Bazley's bounds for two electrons on a sphere

Two electrons on the surface of a sphere in ℝ³ have H = −½(∇₁² + ∇₂²) + V, with V = 3/r along the chord r, for unit radius. For a radius of 3 bohr the energy is E/9 hartree. E is the lowest level of symmetry ¹P°, whose states are functions of r times z₁ + z₂.

Bounds are rounded outwards (lower ones down, upper ones up); a tiny safety margin can shift even round values. Gaps and other percentages come from the printed numbers.

Write the state as f(r) times the free state with orbital momenta 0 and 1. On f, H = 1 + K + V, and means ⟨…⟩ have the weight r(4 − r²) on [0, 2]. Here Krᵏ = ¼k(k + 4) rᵏ − k² rᵏ⁻², so Kr² = −4 + 3r² and Kr⁴ = −16r² + 8r⁴. ⟨Krᵏ⟩ = 0 and ⟨r⟩ = 16/15 give ⟨r⁻¹⟩ = 4/3, ⟨r²⟩ = 4/3, ⟨r³⟩ = 64/35, ⟨r⁴⟩ = 8/3, ⟨r⁵⟩ = 256/63, ⟨r⁶⟩ = 32/5, ⟨r⁷⟩ = 1024/99, ⟨r⁸⟩ = 256/15 and ⟨r⁹⟩ = 4096/143.

K has eigenfunctions f₀ = 1, f₁ = 1 − (3/4)r² and f₂ = 1 − 2r² + (5/8)r⁴, at 0, 3 and 8, and ⟨f₁²⟩ = ⟨1 − (3/2)r² + (9/16)r⁴⟩ = 1 − 2 + 3/2 = 1/2 and ⟨f₂²⟩ = ⟨1 − 4r² + (21/4)r⁴ − (5/2)r⁶ + (25/64)r⁸⟩ = 1 − 16/3 + 14 − 16 + 20/3 = 1/3. If P projects on the first n, Schwarz's inequality gives Bazley's V ≥ P(PV⁻¹P)⁻¹P. K plus this smaller operator is an n × n matrix with all other levels untouched, so its levels are lower bounds. V⁻¹ = r/3 needs
⟨f₀|r|f₀⟩ = ⟨r⟩ = 16/15
⟨f₀|r|f₁⟩ = ⟨r − (3/4)r³⟩ = 16/15 − 48/35 = −32/105
⟨f₁|r|f₁⟩ = ⟨r − (3/2)r³ + (9/16)r⁵⟩ = 16/15 − 96/35 + 16/7 = 64/105
⟨f₀|r|f₂⟩ = ⟨r − 2r³ + (5/8)r⁵⟩ = 16/15 − 128/35 + 160/63 = −16/315
⟨f₁|r|f₂⟩ = ⟨r − (11/4)r³ + (17/8)r⁵ − (15/32)r⁷⟩ = 16/15 − 176/35 + 544/63 − 160/33 = −608/3465
⟨f₂|r|f₂⟩ = ⟨r − 4r³ + (21/4)r⁵ − (5/2)r⁷ + (25/64)r⁹⟩ = 16/15 − 256/35 + 64/3 − 2560/99 + 1600/143 = 18736/45045.
Normalized, V⁻¹ ≈ [[0.3556, −0.1437, −0.02933], [−0.1437, 0.4063, −0.1433], [−0.02933, −0.1433, 0.4159]], which is inverted before rounding.
n = 1 gives the level 3/(16/15) ≈ 2.813 < 3, so E − 1 ≥ 2.812.
For n = 2, inverting and adding K gives [[3.2813, 1.1601], [1.1601, 5.8711]], with lowest eigenvalue 4.5762 − √(1.2949² + 1.1601²) ≈ 2.838 < 8, so E − 1 ≥ 2.837.
For n = 3, inverting and adding K gives [[3.481, 1.499, 0.762], [1.499, 6.447, 1.293], [0.762, 1.293, 10.903]], with lowest eigenvalue 2.850 < 15, so E − 1 ≥ 2.849.

From above, ⟨1/r − (3/4)r⟩ = 4/3 − 4/5 = 8/15 and ⟨1/r − (3/2)r + (9/16)r³⟩ = 4/3 − 8/5 + 36/35 = 16/21 give the Ritz matrix [[4.000, 2.263], [2.263, 7.571]], with lowest eigenvalue 5.7855 − √(1.7855² + 2.263²) ≈ 2.903. Here are the bounds on E − 1, with gaps relative to V's shift of this level, about 2.87.
n | lower | upper | gap
1 | 2.812 | 4.001 | 41%
2 | 2.837 | 2.904 | 2.3%
4 | 2.855 | 2.880 | 0.87%
8 | 2.8649 | 2.8740 | 0.32%
16 | 2.8689 | 2.8727 | 0.13%
32 | 2.8707 | 2.8724 | 0.059%
The last step divides the gap by 0.13/0.059 ≈ 2.2 ≈ 2^1.1, and 92% of the rest is the lower bound's, measured from the middle of the final enclosure. Even functions miss the cusp f′(0)/f(0) = 3. Inner projections and Rayleigh–Ritz on 4 powers of r, odd ones included (10 ms), give 2.872265952 ≤ E − 1 ≤ 2.872266006. Altogether 3.872265952 ≤ E ≤ 3.872266006.